Using the spin of an open shell in a 2-RDM bound: 6 electrons in 6 orbitals of triplet triacetylene

Triplet triacetylene (C₆H₂, SMILES C#CC#CC#C, with its heavy atoms numbered from the left). It lies along z. Bond lengths in Å: C1–C2, C5–C6 1.25; C2–C3, C4–C5 1.29; C3–C4 1.28. We keep 6 electrons in 6 localized ROHF/6-31G* orbitals of the triplet, and freeze the other 32. Filled in the mean field: 1 = πy(C1–C2–C3), 2 = πy(C4–C5–C6). Half filled: 3 = py(C1) − py(C3) − py(C4) + py(C6), 4 = px(C1) − px(C3) + px(C4) − px(C6). Empty: 5 = πy*(C1–C2), 6 = πy*(C5–C6).

H = Σ h_pq E_pq + ½ Σ (pq|rs)(E_pq E_rs − δ_qr E_ps), where E_pq = a_p†a_q + b_p†b_q, and a and b annihilate up and down electrons. Our bounds are for this finite model, defined by these rounded integrals, with h_pq = h_qp, (pq|rs) = (qp|rs) = (rs|pq) and all others zero. Repulsion integrals under 8 were replaced by their mean field. All energies are in millihartree.
h11 = −1675, h22 = −1675, h33 = −1576, h44 = −1518, h55 = −1170, h66 = −1170, h12 = −50, h13 = 105, h15 = 89, h16 = 35, h23 = 105, h25 = −35, h26 = −89, h35 = 80, h36 = −80, h56 = −31
(11|11) = 423, (11|22) = 149, (11|33) = 270, (11|44) = 257, (11|55) = 419, (11|66) = 130, (22|22) = 423, (22|33) = 270, (22|44) = 257, (22|55) = 130, (22|66) = 419, (33|33) = 314, (33|44) = 276, (33|55) = 247, (33|66) = 247, (44|44) = 289, (44|55) = 243, (44|66) = 243, (55|55) = 499, (55|66) = 115, (66|66) = 499
(13|13) = 63, (15|15) = 98, (23|23) = 63, (26|26) = 98, (35|35) = 44, (36|36) = 44
(11|13) = 42, (11|15) = −57, (11|23) = −47, (11|25) = 8, (11|35) = 10, (11|36) = 42, (22|13) = −47, (22|16) = −8, (22|23) = 42, (22|26) = 57, (22|35) = −42, (22|36) = −10, (33|12) = 14, (33|13) = −40, (33|16) = −12, (33|23) = −40, (33|25) = 12, (33|35) = −28, (33|36) = 28, (33|56) = −8, (44|12) = 9, (44|13) = −25, (44|15) = −13, (44|16) = −8, (44|23) = −25, (44|25) = 8, (44|26) = 13, (44|35) = −19, (44|36) = 19, (55|12) = −9, (55|13) = 86, (55|16) = 13, (55|23) = −39, (55|35) = 59, (55|36) = 36, (66|12) = −9, (66|13) = −39, (66|23) = 86, (66|25) = −13, (66|35) = −36, (66|36) = −59
(12|13) = −13, (12|23) = −13, (12|35) = −8, (12|36) = 8, (13|15) = 10, (13|16) = 14, (13|23) = 11, (13|25) = −8, (13|35) = 38, (15|25) = −8, (15|35) = 45, (15|56) = 10, (16|23) = 8, (16|26) = −8, (16|36) = −8, (23|25) = −14, (23|26) = −10, (23|36) = −38, (25|35) = −8, (26|36) = 45, (26|56) = −10, (35|56) = 8, (36|56) = −8

How cheaply can we narrow the window on the energy E of the lowest triplet, and how much comes from its spin alone? The variational 2-RDM (two-electron reduced density matrix) lower bound, or bootstrap, is a semidefinite program. Its unknowns are the one- and two-body moments (expectation values), and it minimizes ⟨H⟩ under conditions that the true state meets. The moments that it finds, the minimizer, need not be those of any state. They can be taken real, and averaged over spin rotations and the changes of orbitals' signs that leave H unchanged. For an open shell, averaging over rotations makes the program smaller but the bound weaker. We start with the sum rules ⟨N⟩ = 6, ⟨E_pq N⟩ = 6⟨E_pq⟩ and ⟨S²⟩ = 2, and with ⟨O†O⟩ ≥ 0 for every O that removes two electrons (the P condition), adds two (Q) or moves one (G). Our plan from the start is to take the state with Sz = S in place of the average over rotations. In the first step we compare that with some cheap conditions, and then we set a target for the gap. At each later step we try further conditions, going on to larger ones, up to a limit, if none gains much. We shortlist them by their results, and from that list keep the cheapest that meets the target, or else the cheapest that gains at least two thirds as much as the best.

For orbital 1, say, α1 = a1†a1, β1 = b1†b1, α1′ = 1 − α1, n1 = E11, m1 = 2 − n1, q1 = n1 − 1, S1 is its spin, and s1 and d1 project on single and double occupation. A configuration lists the number of electrons in each orbital. The upper bound comes from a trial state, here the lowest triplet eigenvector, at −6133.731. Its main configurations, with their weights rounded down, are 221100 93.7%, 121110 1.2%, 211101 1.2%, 021120 1.2%, 201102 1.2%, 120120 0.27%. Numbers are computed in floating point unless they are called proved. Proved bounds are rounded outwards. Unproved energies and gains can be off by 1 in their last digit, as we round them so that they add up. Working uses the printed numbers, an expectation value given without working uses the unrounded moments, and a 0 may be a small number rounded.

Step 1. P, Q and G give −6146.374, which leaves a gap of 12.643. We show a few of the moments, rounded, in units of 10⁻³. We mostly pick ones that differ a lot from the trial state's, or that a test below depends on.
moment | meaning | trial state | minimizer
d6 | πy*(C5–C6) doubly occupied | 16 | 30
q3 | excess electrons in orbital 3 | −7 | 137
q4 | excess electrons in orbital 4 | 0 | −139
s4 | orbital 4 singly occupied | 1000 | 861
S1·S4 | spin correlation of πy(C1–C2–C3) and orbital 4 | 2 | 18
S4·S6 | spin correlation of orbital 4 and πy*(C5–C6) | 3 | 19
E51² | a pair from πy(C1–C2–C3) to πy*(C1–C2) | −224 | −292
Against the trial state, the minimizer changes the terms of H that move no electrons by +10.26. Among the others, it saves most on moving a pair from πy(C1–C2–C3) to πy*(C1–C2) (−6.72), then a pair from πy(C4–C5–C6) to πy*(C5–C6) (−6.72), then two electrons from πy(C1–C2–C3) and orbital 3 to πy*(C1–C2) (−2.17).

In this step we search separately for inequalities that involve the total spin, and reserve up to two numbered tests for them, even if other kinds of test promise more. To find the other numbered tests, we scan thousands of simple inequalities at the minimizer, and pick a few that it breaks, favouring short ones with a large estimated gain. For contrast, we sometimes add one that it meets.

(1) Let T = S4 + S5, the spin of orbital 4 and πy*(C1–C2), and R = S − T. They must couple to spin 1, so T·S = ½(S² + T² − R²) is 0 if T² = 0, and otherwise has these ranges: T² = ¾, −½ to 1; T² = 2, −1 to 2. So 4 T² − 3 T·S ≥ 0.
⟨T²⟩ = ⟨¾ s4 + ¾ s5 + 2 S4·S5⟩ = ¾(861) + ¾(16) + 2(19) ≈ 696
⟨T·R⟩ = ⟨S1·S4 + S2·S4 + S3·S4 + S4·S6 + S1·S5 + S2·S5 + S3·S5 + S5·S6⟩ = 18 + 18 + 213 + 19 + 4 + 9 + 3 + 1 = 285
With T·S = T² + T·R, ⟨4 T² − 3 T·S⟩ = ⟨T² − 3 T·R⟩ = 696 − 3(285) = −159, which is impossible. The trial state gives 34. Mixing in 159/193 ≈ 82% of the trial state would repair it, so alone it can close at most that much of the gap.

(2) While orbital 4 holds one electron, the other orbitals have spin ½ or 3/2, to make 1 in all. Then S4·S = ½(S² + S4² − (S − S4)²) is 1 or −½. So S4·S ≤ s4.
⟨S4·S⟩ = ⟨¾ s4 + S1·S4 + S2·S4 + S3·S4 + S4·S5 + S4·S6⟩ = ¾(861) + 18 + 18 + 213 + 19 + 19 ≈ 933
⟨s4 − S4·S⟩ = 861 − 933 = −72, which is impossible. The trial state gives 0.

(3) The spin of orbital 4 can couple to πy*(C5–C6) only while that holds one electron, and S4·S6 is −¾ in a singlet and ¼ in a triplet. So S4·S6 ≤ ¼ s6.
⟨¼ s6 − S4·S6⟩ = ¼(16) − 19 = −15, which is impossible. The trial state gives 0.6.

Erdahl's T1 condition is ⟨O†O + OO†⟩ ≥ 0 for any sum O of products of three annihilators. The three-body terms cancel. T2 is like T1, but for products of a creator followed by two annihilators. Braces limit O to some orbitals. Three sets in braces give the orbitals for each of O's three factors. Doublet or quartet limits O to that spin.
A condition's cost is its number of Lagrange multipliers: one for an equation or inequality, and r(r + 1)/2 for each spin block with r rows, which makes 2034 for P, Q and G. Its least eigenvalue is that of its matrix at the current minimizer, in the moments' units, with a row for each distinct product of operators. Its gain is the rise in the bound when we add it and solve again.
Instead of averaging over rotations, we can take the member |ψ⟩ of the multiplet with Sz = S. Its up and down moments are then separate unknowns, the sum rules say that N↑ − 4, N↓ − 2 and S₊ = Σ a_p†b_p annihilate it, and each block has one change in Sz instead of one spin.
To search for good orbitals for a type of condition, we estimate the gains of many choices, solve with up to three of the most promising, and list the best. Other candidates may just take the orbitals of a numbered test. In all we solve with 15 conditions, and list 9.
condition | cost | least eigenvalue | gain
(1) alone | 1 | – | 2.904
(2) for every choice of orbitals | 6 | – | 6.218
(1) for every choice of orbitals | 15 | – | 5.104
(3) for every choice of orbitals | 30 | – | 4.110
quartet T1 | 210 | 4.6 | 0.000
T1 on {2,3,4,6} | 220 | −19 | 3.467
quartet T2 on {1,3,5,6} | 300 | −2.9 | 0.102
T2 on {4,5}†{2,5,6}{1,3,5,6} | 991 | −19 | 4.857
P, Q and G for Sz = S | 5772 | – | 11.487
Taking Sz = S gains most in this table, but we put a low cap on the others' cost. Adding all of T1 instead would gain 10.471 at a cost of 2695. As planned, we take Sz = S from now on, and the gap falls to 1.156. We set a target of 0.2.

Step 2. The unit is now 10⁻⁴.
moment | meaning | trial state | minimizer
m1m2 | holes in πy(C1–C2–C3) times holes in πy(C4–C5–C6) | 30 | 149
m2q3 | holes in πy(C4–C5–C6) times excess electrons in orbital 3 | −17 | −5
α3 − β3 | spin density of orbital 3 | 9562 | 9541
α5 − β5 | spin density of πy*(C1–C2) | 131 | 139
E51 | an electron from πy(C1–C2–C3) to πy*(C1–C2) | 241 | 232

(4) This tests the amplitude for moving two electrons from πy(C4–C5–C6) and orbital 3 to πy*(C5–C6) with the T1 operators u = b2a3b3, v = a1b1b3 and w = b3a6b6, writing (u,v) for ⟨u†v + vu†⟩.
(u,u) = ⟨β2α3β3 + β2′α3′β3′⟩ = ⟨β2′ − β2′α3 − β2′β3 + α3β3⟩ = 277 − 142 − 122 + 8 = 21
(v,v) = ⟨α1β1β3 + α1′β1′β3′⟩ = ⟨β3 + α1′β1′ − α1′β3 − β1′β3⟩ = 195 + 143 − 29 − 122 = 187
(w,w) = ⟨β3α6β6 + β3′α6′β6′⟩ = ⟨1 − β3 − α6 − β6 + β3α6 + β3β6 + α6β6⟩ = 10000 − 195 − 319 − 180 + 123 + 24 + 165 = 9618
(u,v) = ⟨−a3†b2†b1a1⟩ = 33
(u,w) = ⟨−a6†b6†b2a3⟩ = 516
(v,w) = ⟨a6†b6†b1a1⟩ = −21
For O = 18u − 3v − w, (O,O) = 324(21) + 9(187) + 9618 − 108(33) − 36(516) + 6(−21) = −4161, which is impossible. The trial state gives 1989.

(5) An orbital that is empty or doubly occupied acts as a spin ½ (Anderson's pseudospin), which adding a pair flips. W = ¼[(n3 − 1)(n6 − 1) + (E36² + E63²)] is a product of the pseudospins of orbital 3 and πy*(C5–C6). It is ¼ or −¾ if neither is singly occupied, and otherwise 0. So W ≤ ¼(1 − s3).
⟨¼(1 − s3) − W⟩ = ⟨¼ α6 + ¼ β6 + ½ α3β3 − ¼ α3α6 − ¼ β3α6 − ¼ α3β6 − ¼ β3β6 − a6†b6†b3a3⟩ = ¼(319) + ¼(180) + ½(8) − ¼(167) − ¼(123) − ¼(138) − ¼(24) − 2 = 13.75, so it holds. The trial state gives 23.

We can ask that a few orbitals have a positive reduced density matrix, with only the electron numbers and spins that the other orbitals can complete. Its higher moments are new unknowns, shared with any other condition on those orbitals. Spin-resolved P, Q and G count only the part of O|ψ⟩ whose spin equals its Sz = M ≥ 0. With O′ = [S₊, O] and O″ = [S₊, O′], its squared norm is ⟨O†O⟩ − ⟨O′†O′⟩/(2M + 2) + ⟨O″†O″⟩/(2(2M + 2)(2M + 3)). A triangle inequality says that the probabilities of an occupation pattern on three spin orbitals and of its opposite have a nonnegative sum.
We solve with 14 conditions, and list 10.
condition | cost | least eigenvalue | gain
(4) with any coefficients | 6 | −12 | 0.013
T2 on {3,4} | 116 | −0.13 | 0.000
T2 on {1,5}†{3}{2,6} | 176 | −16 | 0.052
density matrix of {2,3,6} | 205 | – | 0.143
T1 on {1,2,3,5} | 620 | −20 | 0.350
density matrices of {1,2,6}, {1,3,5}, {2,3,6} and {3,5,6} | 820 | – | 0.402
all triangle inequalities | 880 | −0.86 | 0.000
spin-resolved P | 906 | −3.3 | 0.022
spin-resolved Q | 906 | −5.0 | 0.050
spin-resolved G | 3960 | −13 | 0.177
We keep T1 on {1,2,3,5}, and the gap falls to 0.806.

Step 3.
moment | meaning | trial state | minimizer
m2n6 | holes in πy(C4–C5–C6) times electrons in πy*(C5–C6) | 722 | 747
n5n6 | electrons in πy*(C1–C2) times electrons in πy*(C5–C6) | 23 | 139
α3 − β3 | spin density of orbital 3 | 9562 | 9544
α5 − β5 | spin density of πy*(C1–C2) | 131 | 149
E51 | an electron from πy(C1–C2–C3) to πy*(C1–C2) | 241 | 235

(6) This tests the amplitude for moving an electron from πy(C4–C5–C6) to orbital 3 with the T1 operators u = a2b2b6, v = a2b3b6, w = b2a3b6 and x = a3b3b6.
(u,u) = ⟨α2β2β6 + α2′β2′β6′⟩ = ⟨β6 + α2′β2′ − α2′β6 − β2′β6⟩ = 4
(v,v) = ⟨α2β3β6 + α2′β3′β6′⟩ = ⟨α2′ − α2′β3 − α2′β6 + β3β6⟩ = 40
(w,w) = ⟨β2α3β6 + β2′α3′β6′⟩ = ⟨β2′ − β2′α3 − β2′β6 + α3β6⟩ = 86
(x,x) = ⟨α3β3β6 + α3′β3′β6′⟩ = ⟨1 − α3 − β3 − β6 + α3β3 + α3β6 + β3β6⟩ = 55
(u,v) = ⟨−b3†b2α2′ + b3†b2β6⟩ = 10
(u,w) = ⟨a3†a2β2′ − a3†a2β6⟩ = −15
(u,x) = ⟨a3†b3†b2a2⟩ = −6
(v,w) = ⟨−a2†b3†b2a3⟩ = −59
(v,x) = ⟨−a3†a2 + a3†a2β3 + a3†a2β6⟩ = 7
(w,x) = ⟨b3†b2 − b3†b2α3 − b3†b2β6⟩ = −31
For O = 2u + 2v + 2w + x, (O,O) = 4(4) + 4(40) + 4(86) + 55 + 8(10) + 8(−15) + 4(−6) + 8(−59) + 4(7) + 4(−31) = −57, which is impossible. The trial state gives 40.

We solve with 15 conditions, and list 11.
condition | cost | least eigenvalue | gain
T1 on {6}{2,3}{2,3} | 32 | −4.1 | 0.012
T2 on {1,2} | 116 | 40 | 0.000
(6) for every choice of orbitals | 120 | – | 0.012
density matrix of {2,3,6} | 205 | – | 0.146
T1 on {1,2,3,6} | 620 | −17 | 0.286
density matrices of {1,2,3}, {1,2,6}, {1,3,6} and {2,3,6} | 820 | – | 0.281
density matrices of {1,2,6}, {1,3,5}, {2,3,6} and {3,5,6} | 820 | – | 0.245
spin-resolved P | 906 | −1.8 | 0.009
spin-resolved Q | 906 | −2.7 | 0.027
T2 on {1,3,5}†{2,6}{3,6} | 1020 | −24 | 0.107
spin-resolved G | 3960 | −17 | 0.112
We keep T1 on {1,2,3,6}, and the gap falls to 0.520.

Step 4. The unit is now 10⁻⁵.
moment | meaning | trial state | minimizer
m1m2 | holes in πy(C1–C2–C3) times holes in πy(C4–C5–C6) | 301 | 1218
m1n6 | holes in πy(C1–C2–C3) times electrons in πy*(C5–C6) | 363 | 1266
n5n6 | electrons in πy*(C1–C2) times electrons in πy*(C5–C6) | 230 | 1092
α3 − β3 | spin density of orbital 3 | 95623 | 95515
α4 − β4 | spin density of orbital 4 | 100000 | 99878
Against the trial state, the minimizer changes the terms of H that move no electrons by +1.22. Among the others, it saves most on moving an electron from πy(C1–C2–C3) to πy*(C1–C2) (−0.25), then an electron from πy(C4–C5–C6) to πy*(C5–C6) (−0.25), then two electrons from πy(C1–C2–C3) to orbital 3 and πy*(C5–C6) (−0.17).

(7) This tests the amplitude for moving two electrons from πy(C1–C2–C3) and orbital 3 to πy*(C1–C2) with the T1 operators u = a1a5b5, v = b1a5a6, w = a1b5a6 and x = a1b1a3.
(u,u) = ⟨α1α5β5 + α1′α5′β5′⟩ = ⟨α1′ − α1′α5 − α1′β5 + α5β5⟩ = 353
(v,v) = ⟨β1α5α6 + β1′α5′α6′⟩ = ⟨β1′ − β1′α5 − β1′α6 + α5α6⟩ = 118
(w,w) = ⟨α1β5α6 + α1′β5′α6′⟩ = ⟨α1′ − α1′β5 − α1′α6 + β5α6⟩ = 402
(x,x) = ⟨α1β1α3 + α1′β1′α3′⟩ = ⟨α3 + α1′β1′ − α1′α3 − β1′α3⟩ = 95594
(u,v) = ⟨−a6†b1†b5a1⟩ = 26
(u,w) = ⟨a6†a5α1′ − a6†a5β5⟩ = 121
(u,x) = ⟨−a5†b5†b1a3⟩ = 5223
(v,w) = ⟨−a1†b5†b1a5⟩ = 191
(v,x) = ⟨−a5†a6†a3a1⟩ = 353
(w,x) = ⟨a6†b5†b1a3⟩ = −354
For O = 16u + 15v − 12w − x, (O,O) = 256(353) + 225(118) + 144(402) + 95594 + 480(26) − 384(121) − 32(5223) − 360(191) − 30(353) + 24(−354) = −18566, which is impossible. The trial state gives 12717. So alone it can close at most 18566/31283 ≈ 59% of the gap.

We solve with 21 conditions, and list 12. From a long list like this one we also drop some at random, but never the best of all.
condition | cost | least eigenvalue | gain
(7) alone | 1 | – | 0.007
T2 on {1,2} | 116 | 393 | 0.000
T1 on {1,3,5,6} | 620 | −77 | 0.070
T1 on {2,3,5,6} | 620 | −77 | 0.070
density matrices of {1,2,5}, {1,2,6}, {1,3,5} and {2,3,6} | 820 | – | 0.103
density matrices of {1,2,3}, {1,2,6}, {1,3,6} and {2,3,6} | 820 | – | 0.100
all triangle inequalities | 880 | 10 | 0.000
spin-resolved Q | 906 | −5.3 | 0.012
spin-resolved P | 906 | −7.0 | 0.005
T2 on {1,3,5} | 1422 | −9.6 | 0.001
T1 on {1,2,3}{1,3,5,6}{2,3,5,6} | 2462 | −239 | 0.448
spin-resolved G | 3960 | −177 | 0.069
We keep T1 on {1,2,3}{1,3,5,6}{2,3,5,6}, and the gap falls to 0.072.

T2′ extends T2 by letting each of its two squares add its own single annihilators, on any of the same orbitals, to O.
That meets the target. All three spin-resolved conditions, in place of our additions, would leave 0.935. Leaving out each addition in turn would lose 0.000, 0.000 and 0.448. So T1 on {1,2,3,5}, the costliest that the target can spare, could now be dropped, which would save 620 and leave a gap of 0.072. For comparison, P, Q and G for Sz = S would leave 0.049 with all of T1 at a cost of 8610, or 0.002 with all of T2′ at a cost of 109632.

For the conditions that we kept, the Lagrange multipliers write H as a constant plus terms with nonnegative expectation values (a sum-of-squares certificate, too long to print). Rounding them and the trial state, checking in exact arithmetic and rounding the result outwards proves −6133.804 ≤ E ≤ −6133.731.
Evaluating the certificate in the trial state shows where the remaining gap is, rounded so as to add up: 0.005 in P, 0.004 in Q, 0.036 in G and 0.027 in T1 on {1,2,3}{1,3,5,6}{2,3,5,6}. The other conditions have under 0.001 each.